7 repelling beads joined by 11 springs

Classical beads a to g move in three dimensions. Each of the springs ab, af, bc, be, bf, cd, ce, cf, de, dg, ef has the energy r²/2, and each of the 21 pairs of beads adds 1/r³, r being their distance. Springs can cross. Enclose the lowest energy E₀.

Bounds are rounded outwards (lower ones down, upper ones up), the best c down, and energies in other dimensions up. Gaps come from the printed bounds.

For any w > 0, 1/r³ ≥ m(w) − wr²/2 with m = (5/2)(w/3)^(3/5), and equality at w = 3/r⁵. Giving each pair a weight w leaves Σ m(w) plus a quadratic form in the positions, with the matrix Ω = L − L(w), where L is the springs' graph Laplacian and L(w) that of the weights. So Ω ⪰ 0 proves E₀ ≥ Σ m(w).

Equal weights. The degrees are 2, 4, 4, 3, 4, 4, 1, and det(λ − L) = λ(λ − 2)(λ − 5)²(λ³ − 10λ² + 27λ − 14). Its lowest nonzero root, 0.6766, must cover the eigenvalue 7w of L(w), so w = 0.09665 (rounded down) and E₀ ≥ 6.68.

Paths. There are 11, 6, 3, 1 pairs at graph distances D = 1, 2, 3, 4. Try w = c/D⁵. By Cauchy–Schwarz a pair's r² is at most D times the sum of r² along a shortest path, so it loads each spring there by c/D⁴, shared equally among such paths. The loads, divided by c, are
dg: 1 + 2/16 + 2/81 + 1/256 = 1.1536
cd de: 1 + 2/16 + (3/2)/81 + (1/2)/256 = 1.1455
bc be cf ef: 1 + 1/16 + (3/4)/81 + (1/4)/256 = 1.0727
ab af: 1 + 1/16 + (1/2)/81 + (1/2)/256 = 1.0706
bf ce: 1
Loads up to 1 keep Ω ⪰ 0, so c ≈ 0.8669. The unrounded c gives m ≈ 1.1870, 0.1484, 0.0440, 0.0185 and E₀ ≥ 14.09. Testing Ω directly allows c = 0.887, for 14.29.

Free weights. E is convex in the Gram matrix of the beads, so its minimum in 6 dimensions is easy to find, and its unrounded distances give the best w, here rounded down.
pairs | D | r | w | m
ab af | 1 | 1.280 | 0.871 | 1.190360
bc be cf ef | 1 | 1.287 | 0.851 | 1.173883
bf | 1 | 1.205 | 1.18 | 1.428224
cd de | 1 | 1.303 | 0.799 | 1.130304
ce | 1 | 1.200 | 1.2 | 1.442700
dg | 1 | 1.287 | 0.849 | 1.172227
ac ae | 2 | 2.179 | 0.061 | 0.241471
bd df | 2 | 2.206 | 0.0574 | 0.232817
cg eg | 2 | 2.516 | 0.0297 | 0.156791
ad | 3 | 3.252 | 0.00825 | 0.072701
bg fg | 3 | 3.462 | 0.00603 | 0.060236
ag | 4 | 4.539 | 0.00155 | 0.026660
Ω has the diagonal 0.126, 0.184, 0.208, 0.43, 0.208, 0.184, 0.078, and exact elimination finds only the positive pivots 0.126, 0.05, 0.03, 0.08, 0.008, 0.0005. So E₀ ≥ 14.8620. Weights of 14 digits (<0.01 s) give 14.869375, and with the best of 150 descents in 3D,
14.869375 ≤ E₀ ≤ 14.869376.

Relative to the upper bound, the gap is 55% with equal weights, 5.2% with paths, 3.9% with the best c and under 0.0001% with free weights. The relaxed optimum spans 3 dimensions (numerically), with Σx² = 13.5, 0.726, 0.720 along its principal axes. The best energies found in 1D (20.8857) and in 2D (15.3601) obey the same bound.